Where are the electrons of Au⁶⁷⁺?

Au⁶⁷⁺ (magnesium-like gold) has 12 electrons and a fixed nucleus, with H = Σᵢ(−½∇ᵢ² − 79/rᵢ) + W (continuum, nonrelativistic, atomic units), where W sums 1/rᵢⱼ over 66 pairs. Let n count the electrons within R of the nucleus. Bound ⟨n⟩ in an exact ground state, of energy E, for R = 0.026, 0.074 and 0.19 bohr.

Bounds are rounded outwards (lower ones down, upper ones up). The gap and percentages come from the printed numbers.

The Hartree–Fock determinant [Ne] 3s² ¹S gives E ≤ −12361. So for any number t, a lower bound L on H + tn gives, in the ground state, t⟨n⟩ ≥ L − E ≥ L + 12361. Smearing the 12 electrons to Gaussians of width s lowers their repulsion, and their difference from a screening charge (charges q shaped like exp(−r²/a²)) has a positive Coulomb energy. Dropping that square gives Onsager's inequality W ≥ Σᵢu(rᵢ) − D, with u(r) = maxₛ[Σq erf(r/√(a² + s²))/r − 1/(√(2π)s)] and D = ΣΣqq′/√(π(a² + a′²)). That leaves independent electrons, whose lowest levels we add up. At t = 0, (q, a) = (1.8, 0.019), (6.5, 0.057), (3.6, 0.14) gives D ≤ 846.83 (the unrounded sum of self-energies near 68.0, 296, 36.9 and cross terms near 220, 51.8, 175). At a few radii, with one term for each Gaussian and the smeared electron's self-energy last, adding the terms as rounded:

r | best s | u(r) | screened charge 79 − ru
0.01 | 0.013 | 83 + 124 + 29 − 31 = 205 | 77.0
0.02 | 0.016 | 67 + 119 + 29 − 25 = 190 | 75.2
0.05 | 0.026 | 35.0 + 96.3 + 27.4 − 15.3 = 143.4 | 71.8
0.1 | 0.046 | 17.9 + 61.5 + 23.9 − 8.7 = 94.6 | 69.5
0.2 | 0.096 | 9.0 + 32.1 + 16.3 − 4.2 = 53.2 | 68.4
0.5 | 0.26 | 3.58 + 12.90 + 7.08 − 1.53 = 22.03 | 68.0

Lower bounds on the filled levels of −½∇² − 79/r + u are 1s² −2929.58, 2s² −661.77, 2p⁶ −649.23, 3s² −279.32, so E ≥ −11636.72 − 846.83 ≥ −12484. That gap, 123 or 1.0% of the upper bound's size, gets divided by t, so t can't be small, while a large t distorts the atom.

The term tn is a barrier of radius R for t > 0, which bounds the count from below, and a well for t < 0, which bounds it from above. The screening is refitted each time. The table has the best t tried from a round series, and, if that gives information, a smaller and a larger one (or two smaller ones for the well at R = 0.19, where the deepest tried was best).

R | t | L | count
0.026 | 500 | −11533 | ≥ 1.6
0.026 | 1000 | −10658 | ≥ 1.7
0.026 | 2000 | −9178 | ≥ 1.5
0.026 | −300 | −13091 | ≤ 2.5
0.026 | −700 | −13945 | ≤ 2.3
0.026 | −1500 | −15870 | ≤ 2.4
0.074 | 100 | −11806 | ≥ 5.5
0.074 | 200 | −11183 | ≥ 5.8
0.074 | 500 | −9722 | ≥ 5.2
0.074 | −150 | −13591 | ≤ 8.2
0.074 | −300 | −14780 | ≤ 8.1
0.074 | −700 | −18365 | ≤ 8.6
0.19 | 150 | −10875 | ≥ 9.9
0.19 | 300 | −9337 | ≥ 10.0
0.19 | 700 | −6757 | ≥ 8.0
0.19 | −300 | −16000 | ≤ 12.2 (no information)
0.19 | −700 | −20775 | ≤ 12.1 (no information)
0.19 | −1500 | −30355 | ≤ 11.996

For the barrier of height 200 and radius 0.074, (q, a) = (1.9, 0.02), (6.1, 0.065), (3.9, 0.15) gives D ≤ 752.61 and, per electron, the lower bounds 1s² −2746.58, 2s² −585.31, 2p⁶ −540.74, 3s² −261.03, so H + tn ≥ −10430.28 − 752.61 ≥ −11183. Hence ⟨n⟩ ≥ (−11183 + 12361)/200 ≥ 5.8.

For the well of depth 300 and radius 0.074, (q, a) = (1.7, 0.018), (7.2, 0.052), (3, 0.14) gives D ≤ 942.38 and, per electron, the lower bounds 1s² −3212.86, 2p⁶ −859.97, 2s² −821.02, 3s² −304.63, so H + tn ≥ −13836.84 − 942.38 ≥ −14780. Hence ⟨n⟩ ≤ (−14780 + 12361)/(−300) ≤ 8.1.

Taking the best rows, and that the count lies between 0 and 12:

R | subshells with ⟨r⟩ < R | determinant's count | certified count | enclosed charge 79 − ⟨n⟩
0.026 | 1s | 2.0 | 1.7 to 2.3 | 76.7 to 77.3
0.074 | 1s 2p | 7.0 | 5.8 to 8.1 | 70.9 to 73.2
0.19 | 1s 2s 2p 3s | 11.0 | 10.0 to 11.996 | 67.004 to 69.0

The intervals span 30%, 33% and 18% of the determinant's counts. On average at most 2.0 electrons lie beyond 0.19 bohr, and at least 0.004 do.